Lower bounds from spin-reflection positivity for a 12-site piece of the triangular lattice in the attractive Hubbard model

The sites, with one orbital each, lie on a triangular grid:

   1   2   3   4
 5   6   7       8
           9  10
        11  12

The 18 nearest-neighbour bonds are 1–2–3–4, 5–6–7, 9–10, 11–12, 1–5, 1–6, 2–6, 2–7, 3–7, 4–8, 7–9, 8–10, 9–11, 9–12 and 10–12. The Hamiltonian is H = −t Σ hᵢⱼ + U Σ nᵢ↑nᵢ↓, where hᵢⱼ = Σσ (c†ᵢσ cⱼσ + h.c.) hops along a bond. Here t = 1 and U = −6, so energies are in units of t.

E(N) is the lowest energy of this finite lattice model with N electrons. We certify E(10) and its even neighbours.

Bounds are rounded outwards (lower ones down, upper ones up), unless marked ≈. Differences and percentages come from the printed numbers, and errors marked < are rounded up.

Every multiplet of 10 electrons has a state with five of each spin. Its amplitudes form a 792×792 matrix W, indexed by the up and down occupations a and b. H acts as L(W) = TW + WT + D∘W, where T is the one-body operator for five spinless fermions, ∘ multiplies entries and D(a, b) = −6a·b. So D is minus a Gram matrix.

Replacing a Hermitian W by |W| can't raise that term and changes no other, so some lowest state has W₀ ⪰ 0 (Lieb). If W ≻ 0 and L(W) ⪰ eW, then E(10) tr(W₀W) = tr(W₀L(W)) ≥ e tr(W₀W). This matrix form of Barta's bound needs only 792×792 factorizations for 627,264 amplitudes. The one-electron levels are −3.335, −2.645, −1.584, −1.131, −0.164, 0.309, 0.606, 1, 1.214, 1.655, 1.830 and 2.245. W = 1 has L(W) = 2T − 30, so the lowest five give e ≈ 2×(−8.859) − 30 = −47.718. The best determinant found gives −35.14171 and a converged Lanczos vector −36.92001. Errors below are measured from the latter, as shares of the correlation energy between the two, 1.77830.

The matrix exp(−βT) is a number-projected BCS state, and multiplying its entries by exp(−gD), a Gutzwiller factor, keeps it positive. With tr W² = 1 and δ = 10⁻⁷ added to the diagonal, the largest e and the Rayleigh quotient bracket E(10) (a dash is below −100):

β | g = 0 | g = 0.05 | g = 0.1 | g = 0.2 | g = 0.3
0.15 | [−41.6, −34.3] | [−42.9, −33.5] | [−43.9, −32.7] | [−45.5, −31.6] | [−46.4, −30.9]
0.3 | [−40.9, −35.96] | [−39.6, −35.5] | [−41.1, −34.7] | [−43.5, −33.0] | [−45.2, −31.7]
0.4 | [−60, −35.98] | [−38.2, −36.11] | [−39.7, −35.5] | [−42.5, −33.7] | [−44.5, −32.2]
0.7 | [–, −34.5] | [−55, −36.14] | [−38.2, −36.56] | [−40.3, −35.2] | [−42.9, −33.3]
1.5 | [–, −31.9] | [−84, −34.6] | [−50, −36.18] | [−41.4, −36.21] | [−41.9, −34.4]
3 | [–, −31.0] | [−97, −33.8] | [−63, −35.6] | [−53, −36.13] | [−50, −34.5]

The best lower bound here, at β = 0.4 and g = 0.05, errs by 72%, and the best upper bound, at β = 0.7 and g = 0.1, by 20%. Lanczos vectors grown from W = 1 needn't be positive, so δ is tuned for their lower bounds.

steps | least eigenvalue of W | δ | E(10) ≥ | error | E(10) ≤ | error
4 | −0.01 | 0.03 | −39.59 | 150% | −35.996 | 52%
8 | −0.009 | 0.1 | −40.52 | 202% | −36.726 | 11%
12 | −0.005 | 0.1 | −42.28 | 301% | −36.868 | 2.9%
16 | −0.001 | 0.01 | −41.52 | 259% | −36.903 | 0.96%
24 | −2×10⁻⁴ | 0.003 | −40.13 | 181% | −36.9187 | 0.074%
32 | −4×10⁻⁵ | 0.001 | −38.88 | 110% | −36.91989 | 0.0067%
48 | 3×10⁻⁶ | 10⁻⁵ | −36.956 | 2.0% | −36.92001 | <0.0006%

After 130 Lanczos steps, W's eigenvalues begin 0.562, 0.275, 0.258, 0.225 and 0.202. With δ = 10⁻⁹ it proves −36.92003 ≤ E(10) ≤ −36.92001, in 5.8 s. Other sectors go the same way.

N | size of W | free electrons | E(N) ≥ | E(N) ≤ | E(N) − E(N − 2)
4 | 66 | −11.960 | −16.9716 | −16.9715 | –
6 | 220 | −15.128 | −24.0698 | −24.0697 | [−7.0983, −7.0981]
8 | 495 | −17.390 | −30.8414 | −30.8413 | [−6.7717, −6.7715]
10 | 792 | −17.718 | −36.9201 | −36.9200 | [−6.0788, −6.0786]
12 | 924 | −17.100 | −42.6117 | −42.6116 | [−5.6917, −5.6915]
14 | 792 | −15.888 | −48.0654 | −48.0653 | [−5.4538, −5.4536]

So at N = 10 the next pair costs 0.3869 to 0.3873 more than the last, against 0.946 for free electrons.